Band minimum with Raman-type spin–orbit coupling, in an oblique lattice with plane group p2

A spin-½ particle in the infinite plane has H = p² + 0.6 p₁σy + 0.2 σz + V, where p₁ and p₂ are the components of −i∇ along ∇x and across it (on the side of ∇y), and

V = −0.3 C₁ + 0.3 C₂
C₁ = cos x
C₂ = cos(x + y)

The coordinates are the phases bᵢ·r of the cell's reciprocal basis, so ∇² = ∂x² + 0.5∂x∂y + 1.25∂y², with energies in units of ħ²b₁²/2m. Reciprocal vectors G = (h, j) have integer entries, and |G|² = h² + 0.5hj + 1.25j². Bound its least energy E₁ over all Bloch vectors. Γ is the point k = 0.

Bounds are rounded outwards (lower ones down, upper ones up), and squared distances are rounded up. Percentages come from the printed numbers.

Term by term, V ≥ v = −(0.3×1 + 0.3×1) = −0.6. First bound E₀, the least energy of p² + V, whose eigenfunction is positive and so fully symmetric.

function | t = p² | mean square
f₁ = 1 | 0 | 1
f₂ = cos x | 1 | 1/2
f₃ = cos y | 1.25 | 1/2
f₄ = cos(x + y) | 2.75 | 1/2
f₅ = cos 2x | 4 | 1/2
f₆ = cos(2x + y) | 6.25 | 1/2

C₁f₁ = f₂
C₂f₁ = f₄
Vf₁ = −0.3 f₂ + 0.3 f₄
C₁f₂ = (1/2) f₁ + (1/2) f₅
C₂f₂ = (1/2) f₃ + (1/2) f₆
Vf₂ = −0.15 f₁ + 0.15 f₃ − 0.15 f₅ + 0.15 f₆

Orthogonal to f₁ and f₂, p² + V ≥ t + v ≥ 1.25 − 0.6 = 0.65. So E = −0.065 is a lower bound if the Schur complement of p² + V − E on f₁ and f₂ is nonnegative. Each other function lowers that by at most the product of its couplings over t + v − E, which leaves [[a, b], [b, c]], with
a = 0.065 − 0.045/2.215 ≥ 0.0446
c = 0.5325 − 0.01125/0.715 − 0.01125/3.465 − 0.01125/5.715 ≥ 0.5115
b = −0.15
As a > 0 and ac ≥ b², E₀ ≥ −0.065. From above, f₁ + u f₂ has energy (−0.3 u + 0.5 u²)/(1 + 0.5 u²), and u = 0.29 gives E₀ ≤ −0.043. More functions give −0.0604 ≤ E₀ ≤ −0.0603.

Without V the least energy is min [p² − √(0.36 p² + 0.04)] = −0.2, so E₁ ≥ −0.800. Multiplying the minimizing spinor plane wave by that eigenfunction gives E₁ ≤ E₀ − 0.2 ≤ −0.260. Completing squares, H = (p₁ + 0.3σy)² + p₂² − 0.09 + 0.2σz + V. A gauge field, even a matrix one, can't bring the kinetic energy below that of the spinor's modulus, so this diamagnetic inequality gives E₁ ≥ E₀ − 0.09 − 0.2 ≥ −0.351. Or give a share s of p² to the spin terms and the rest to V, and add the two parts' least energies. These rows include the best of s = 0.1, 0.2, …, 0.9:

s | spin part ≥ | lattice part ≥ | E₁ ≥
0.3 | −0.334 | −0.085 | −0.419
0.5 | −0.236 | −0.116 | −0.352
0.7 | −0.207 | −0.176 | −0.383

V's symmetries, with the spin turned to match, leave 1/2 of the zone, a polygon with corners (5/38, −10/19), (−5/38, 10/19), (23/38, −8/19), (15/38, 8/19) and (15/38, −11/19). Keep 82 spinor waves, and use H ≥ p² − 0.6 |p| − 0.8 on the rest, with |p| ≥ |G| − max |k|, in a Schur complement at energy 0.5, to get a lower matrix. Cut the domain into cells, and let μ be the lower matrix's least eigenvalue at k, which is at most the lowest band there. For any point c, μ − |k − c|² is concave in k, so its least value at the corners bounds the whole cell. With rounded entries, eight triangles give E₁ ≥ −0.292:

corners | μ there | c | squared distance to c | least difference
(0, 0), (−5/38, 10/19), (15/76, 4/19) | −0.275, −0.024, −0.216 | (0.03, 0.06) | 0.007, 0.261, 0.069 | −0.285
(5/38, −10/19), (0, 0), (5/19, −1/19) | −0.024, −0.275, −0.263 | (0.11, −0.06) | 0.268, 0.014, 0.025 | −0.292
(5/38, −10/19), (23/38, −8/19), (5/19, −1/19) | −0.024, −0.045, −0.263 | (0.25, −0.12) | 0.245, 0.187, 0.007 | −0.270
(5/38, −10/19), (23/38, −8/19), (15/38, −11/19) | −0.024, −0.045, −0.045 | (0.39, −0.47) | 0.079, 0.055, 0.015 | −0.103
(15/76, 4/19), (−5/38, 10/19), (15/38, 8/19) | −0.216, −0.024, −0.045 | (15/76, 4/19) | 0, 0.181, 0.116 | −0.216
(5/19, −1/19), (0, 0), (15/76, 4/19) | −0.263, −0.275, −0.216 | (0.11, 0) | 0.023, 0.013, 0.073 | −0.289
(5/19, −1/19), (15/76, 4/19), (15/38, 8/19) | −0.263, −0.216, −0.045 | (0.29, 0.03) | 0.011, 0.041, 0.223 | −0.274
(5/19, −1/19), (23/38, −8/19), (15/38, 8/19) | −0.263, −0.045, −0.045 | (0.35, 0) | 0.014, 0.234, 0.234 | −0.279

Ritz's value at Γ gives E₁ ≤ −0.274395. The slack is the distance to the best upper bound, as a share of E₀ − E₁ ≈ 0.214. Now bisect the worst cell repeatedly, each half keeping its parent's bound if that is better. Here the corner values and distances aren't rounded.

method | E₁ ≥ | slack | time
diamagnetic | −0.351 | 36% | –
sharing, s = 0.5 | −0.352 | 36% | –
three triangles | −0.376 | 47% | 14 ms
eight triangles | −0.288 | 6.4% | 48 ms
30 triangles | −0.27470 | 0.14% | 0.2 s
120 triangles | −0.274397 | 0.00093% | 1.0 s

So −0.274397 ≤ E₁ ≤ −0.274395. The spin terms gain between 1.06 and 1.08 times what they do without V. At other couplings:

spin–orbit terms times | E₀ − E₁ | without V | a near-best k
0.5 | [0.202, 0.203] | 0.200 | (0, 0)
1 | [0.213, 0.215] | 0.200 | (0, 0)
1.5 | [0.295, 0.296] | 0.252 | (0.50, 0)